Certified correlations of the spin-1 Heisenberg asymmetric sawtooth chain

Each cell n ∈ ℤ has spins aₙ and bₙ of length 1 (ħ = 1), and

H = Σₙ [−aₙ·bₙ + 0.5 bₙ·aₙ₊₁ + 1.5 aₙ·aₙ₊₁].

Bound the mean of O = aₙ·bₙ₊₁, averaged over n, in every ground state, and then other correlations.

Bounds are rounded outwards (lower ones down, upper ones up). Widths come from the printed bounds.

The spectrum of O runs from −2 to 1. A matrix-product state of bond dimension χ = 48 has energy at most U = −3.4698 per cell. A ground state of H is a trial state for H + tΣₙO, so if that operator's energy is at least L(t), then t⟨O⟩ ≥ L(t) − U.

For t = 1, that operator is the sum of the translates of

K = 0.1 a₁·b₁ − 0.7 a₂·b₂ − 0.4 a₃·b₃ + 0.6 b₁·a₂ − 0.1 b₂·a₃ + 0.7 a₁·a₂ + 0.8 a₂·a₃ + a₂·b₃.

The lowest sectors of K begin at −4.362 for total spin 1, −4.7745 for 2 and −4.464 for 3. So ⟨O⟩ ≥ (−4.775 + 3.4698)/1 ≥ −1.306.

For t = −0.5, take

K = −0.05 a₁·b₁ − 0.95 a₂·b₂ + 0.55 b₁·a₂ − 0.05 b₂·a₃ + 0.9 a₁·a₂ + 0.6 a₂·a₃ − 0.5 a₁·b₂.

The lowest sectors of K begin at −3.138 for total spin 1, −3.133 for 2 and −2.953 for 3. So ⟨O⟩ ≤ (−3.138 + 3.4698)/(−0.5) ≤ −0.663.

Averaged over translations, any state's density matrix on the consecutive sites a₁, b₁, a₂, b₂, a₃, b₃, a₄ (written a₁…a₄) has equal marginals on its first and last five spins. Minimizing the energy over all such matrices, at round values of t picked with hindsight from the optimization below, gives:

t | L(t) | ⟨O⟩
−1 | −2.926 | ≤ −0.543
−0.5 | −3.081 | ≤ −0.777
−0.2 | −3.3586 | ≤ −0.556
0.5 | −4.134 | ≥ −1.329
1 | −4.771 | ≥ −1.302
2 | −6.188 | ≥ −1.360

With t optimized for each side, and shown rounded, the interval closes as follows. Each row rests on separate certificates, which are not printed. Widths are fractions of the operator's spectral range.

best cluster tried of each length, by L(0) | L(0) | best t (lower, upper) | ⟨O⟩ | width | time
a₁…b₂ | −4.108 | 3.57, −0.7914 | −1.756 to −0.240 | 51% | 0.3 s
a₁…a₃ | −3.675 | 2.41, −0.454 | −1.539 to −0.677 | 29% | 0.1 s
a₁…b₃ | −3.568 | 0.84, −0.543 | −1.300 to −0.732 | 19% | 0.2 s
a₁…a₄ | −3.564 | 0.86, −0.585 | −1.299 to −0.787 | 17% | 0.9 s

Without any U, a₁…a₄ allows −2 to 1; with U = −2.99999 (χ = 1), −1.580 to −0.119; with U = −3.383 (χ = 2), −1.381 to −0.646; with U = −3.435 (χ = 4), −1.336 to −0.729.

The same method bounds other means. The last two columns, from the density matrix that gives L(0) and from the trial state, are uncertified.

operator | spectral range | proved on a₁…a₄ | width | at L(0) | trial state
aₙ·bₙ | 3 | 0.857 to 1 | 4.8% | 0.973 | 0.964
bₙ·aₙ₊₁ | 3 | −1.466 to −0.983 | 16% | −1.246 | −1.212
aₙ·aₙ₊₁ | 3 | −1.399 to −1.183 | 7.2% | −1.312 | −1.266
(aₙ·bₙ)² | 3 | 1 to 1.055 | 1.8% | 1.000 | 1.001
(bₙ·aₙ₊₁)² | 3 | 1.924 to 2.656 | 24% | 2.278 | 2.235
bₙ·bₙ₊₁ | 3 | −1.399 to −0.988 | 14% | −1.312 | −1.186
aₙ·bₙ₊₁ | 3 | −1.299 to −0.787 | 17% | −1.062 | −0.987
bₙ·aₙ₊₂ | 3 | 0.769 to 1 | 7.7% | 0.973 | 0.915
aₙ·aₙ₊₂ | 3 | 0.735 to 1 | 8.8% | 0.986 | 0.845

These averages over n have consequences. The spins aₙ and aₙ₊₁ are entangled for at least some n, as −1.183 < −1, the limit for separable states.